Counting the bound states of the well e^(−r²) − e^(−4r²)

In the continuum in three dimensions, H = −∇² + V(r) (ħ = 1, mass ½), with V(r) = −300(e^(−r²) − e^(−4r²)). For E = 0, −50 and −90, limit the number N(ℓ) of levels below E with angular momentum ℓ, and the total Σ(2ℓ + 1)N(ℓ).

Limits and their constants are rounded outwards to the digits shown (lower ones down, upper ones up), before being turned into whole counts. The tables' limits and the percentages come from the printed numbers.

In t = ln r, N(ℓ) counts the levels of −d²/dt² − q below −λ², where λ = ℓ + ½ and q = r²(E − V). At E = 0, q = 300r²(1 − e^(−3r²))e^(−r²), which peaks at r ≈ 1.1. As q ≤ 105.83 ≤ 10.5², only ℓ ≤ 9 can count (Hardy). Each nodal interval needs its own share of ∫q₊^p dt, where q₊ = max(q, 0) (Bargmann for p = 1, otherwise Glaser–Martin–Grosse–Thirring):
∫q₊ dt = 225/2 = 112.5, times 1/2, gives N ≤ 56.25/λ
∫q₊² dt = 66825/8 ≈ 8353.1, times 3/16, gives N ≤ 1567/λ³
∫q₊⁴ dt ≈ 6.5986×10⁷, times 945/8192, gives N ≤ 7612000/λ⁷
Solvable wells in t, with y ∝ r^b, give both limits. Morse's c + A(2y − y²) has ⌈(√A − √(λ² − c))/|b| − ½⌉ levels. Pöschl and Teller's c + Ay/(1 + y)² has ⌈(√(A + b²/4) − 2√(λ² − c))/b − ½⌉ levels. A negative count means none. Interval arithmetic proves:
(a) Aimed at ℓ = 6, y = r/1.1 allows q ≥ −149.1 + 250(2y − y²), so N ≥ ⌈15.311 − √(λ² + 149.1)⌉.
(b) Aimed at ℓ = 0, y = (r/0.98)³ allows q ≥ −24.62 + 480y/(1 + y)², so N ≥ ⌈6.820 − 2√(λ² + 24.62)/3⌉.
(c) Aimed at ℓ = 6, y = r⁴ allows q ≤ 4.95 + 480y/(1 + y)², so N ≤ ⌈5.000 − √(λ² − 4.95)/2⌉ for λ² > 4.95.
(d) Aimed at ℓ = 0, y = (r/0.94)⁴ allows q ≤ 0.02 + 640y/(1 + y)², so N ≤ ⌈5.845 − √(λ² − 0.02)/2⌉.
The table has the three integral limits that depend on λ, which are to be rounded down, and the lettered ones, which are to be rounded up. Then come the range that all the limits prove, and the true N from a validated node count.
ℓ | p=1 | p=2 | p=4 | (a) | (b) | (c) | (d) | proved | N
0 | 112.5 | 12600 | 975000000 | 3.09 | 3.49 | none | 5.61 | 4–6 | 5
1 | 37.5 | 465 | 446000 | 3.008 | 3.36 | none | 5.10 | 4–6 | 5
2 | 22.5 | 101 | 12500 | 2.84 | 3.11 | 4.43 | 4.60 | 4–5 | 4
3 | 16.1 | 36.6 | 1190 | 2.60 | 2.77 | 3.65 | 4.10 | 3–4 | 4
4 | 12.5 | 17.2 | 204 | 2.29 | 2.35 | 3.05 | 3.60 | 3–4 | 3
5 | 10.3 | 9.42 | 49.999 | 1.91 | 1.88 | 2.49 | 3.10 | 2–3 | 3
6 | 8.66 | 5.71 | 15.6 | 1.47 | 1.36 | 1.95 | 2.60 | 2 | 2
7 | 7.50 | 3.72 | 5.71 | 0.98 | 0.82 | 1.42 | 2.10 | 1–2 | 2
8 | 6.62 | 2.56 | 2.38 | 0.43 | 0.25 | 0.90 | 1.60 | 1 | 1
9 | 5.93 | 1.83 | 1.10 | −0.16 | −0.33 | 0.39 | 1.10 | 0–1 | 0
The total, 201, is bracketed by 4 + 12 + 20 + 21 + 27 + 22 + 26 + 15 + 17 = 164 and 6 + 18 + 25 + 28 + 36 + 33 + 26 + 30 + 17 + 19 = 238. For ℓ ≤ 9, Bargmann alone allows 1069, and all the integrals 815. Numerically, as λ rises from ½, N drops at λ ≈ 1.63, 3.85, 5.85, 7.70 and 9.46. These have Σλ ≈ 28.49 and Σλ³ ≈ 1565, which are 51% and 99.9% of their Lieb–Thirring limits, 56.25 and 1567.

At E = −50, q = 50r²(−1 + 6e^(−r²) − 6e^(−4r²)), which peaks at r ≈ 0.90 and vanishes at 0.256 and 1.34. As q ≤ 58.1 ≤ 8.5², only ℓ ≤ 7 can count. The integrals are about 43.506, 1842.5 and 4464430, so N ≤ 21.76/λ, 345.5/λ³ and 515100/λ⁷.
(a) Aimed at ℓ = 5, y = r/0.9 allows q ≥ −202.54 + 260(2y − y²), so N ≥ ⌈15.624 − √(λ² + 202.54)⌉.
(b) Aimed at ℓ = 0, y = (r/0.94)² allows q ≥ −15.96 + 70(2y − y²), so N ≥ ⌈3.683 − √(λ² + 15.96)/2⌉.
(c) Aimed at ℓ = 5, y = (r/0.87)⁶ allows q ≤ 14.58 + 196y/(1 + y)², so N ≤ ⌈1.887 − √(λ² − 14.58)/3⌉ for λ² > 14.58.
(d) Aimed at ℓ = 0, y = (r/0.89)⁴ allows q ≤ 236y/(1 + y)², so N ≤ ⌈3.373 − λ/2⌉.
ℓ | p=1 | p=2 | p=4 | (a) | (b) | (c) | (d) | proved | N
0 | 43.6 | 2770 | 66000000 | 1.38 | 1.66 | none | 3.13 | 2–4 | 2
1 | 14.6 | 103 | 30200 | 1.31 | 1.54 | none | 2.63 | 2–3 | 2
2 | 8.71 | 22.2 | 844 | 1.17 | 1.32 | none | 2.13 | 2–3 | 2
3 | 6.22 | 8.06 | 80.1 | 0.96 | 1.02 | none | 1.63 | 2 | 2
4 | 4.84 | 3.80 | 13.8 | 0.69 | 0.67 | 1.10 | 1.13 | 1–2 | 1
5 | 3.96 | 2.08 | 3.39 | 0.36 | 0.28 | 0.57 | 0.63 | 1 | 1
6 | 3.35 | 1.26 | 1.06 | −0.03 | −0.14 | 0.14 | 0.13 | 0–1 | 1
7 | 2.91 | 0.82 | 0.39 | −0.47 | −0.57 | −0.26 | −0.37 | 0 | 0
The total, 65, is bracketed by 2 + 6 + 10 + 14 + 9 + 11 = 52 and 4 + 9 + 15 + 14 + 18 + 11 + 13 = 84.

At E = −90, q = 30r²(−3 + 10e^(−r²) − 10e^(−4r²)), which peaks at r ≈ 0.81 and vanishes at 0.376 and 1.08. As q ≤ 28.82 ≤ 5.5², only ℓ ≤ 4 can count. The integrals are about 16.427, 354.08 and 213420, so N ≤ 8.214/λ, 66.39/λ³ and 24620/λ⁷.
(a) Aimed at ℓ = 3, y = (r/0.81)² allows q ≥ −27.28 + 56(2y − y²), so N ≥ ⌈3.241 − √(λ² + 27.28)/2⌉.
(b) Aimed at ℓ = 0, y = (r/0.83)^(5/2) allows q ≥ −9.94 + 37(2y − y²), so N ≥ ⌈1.933 − 2√(λ² + 9.94)/5⌉.
(c) Aimed at ℓ = 3, y = (r/0.78)⁶ allows q ≤ 1.5 + 116y/(1 + y)², so N ≤ ⌈1.364 − √(λ² − 1.5)/3⌉ for λ² > 1.5.
(d) Aimed at ℓ = 0, y = (r/0.77)⁶ allows q ≤ 0.02 + 128y/(1 + y)², so N ≤ ⌈1.451 − √(λ² − 0.02)/3⌉.
ℓ | p=1 | p=2 | p=4 | (a) | (b) | (c) | (d) | proved | N
0 | 16.5 | 532 | 3160000 | 0.61 | 0.65 | none | 1.30 | 1–2 | 1
1 | 5.48 | 19.7 | 1450 | 0.52 | 0.53 | 1.08 | 0.96 | 1 | 1
2 | 3.29 | 4.25 | 40.4 | 0.34 | 0.32 | 0.64 | 0.62 | 1 | 1
3 | 2.35 | 1.55 | 3.83 | 0.09 | 0.04 | 0.28 | 0.29 | 1 | 1
4 | 1.83 | 0.73 | 0.66 | −0.21 | −0.27 | −0.07 | −0.04 | 0 | 0
The total, 16, is bracketed by 1 + 3 + 5 + 7 = 16 and 2 + 3 + 5 + 7 = 17.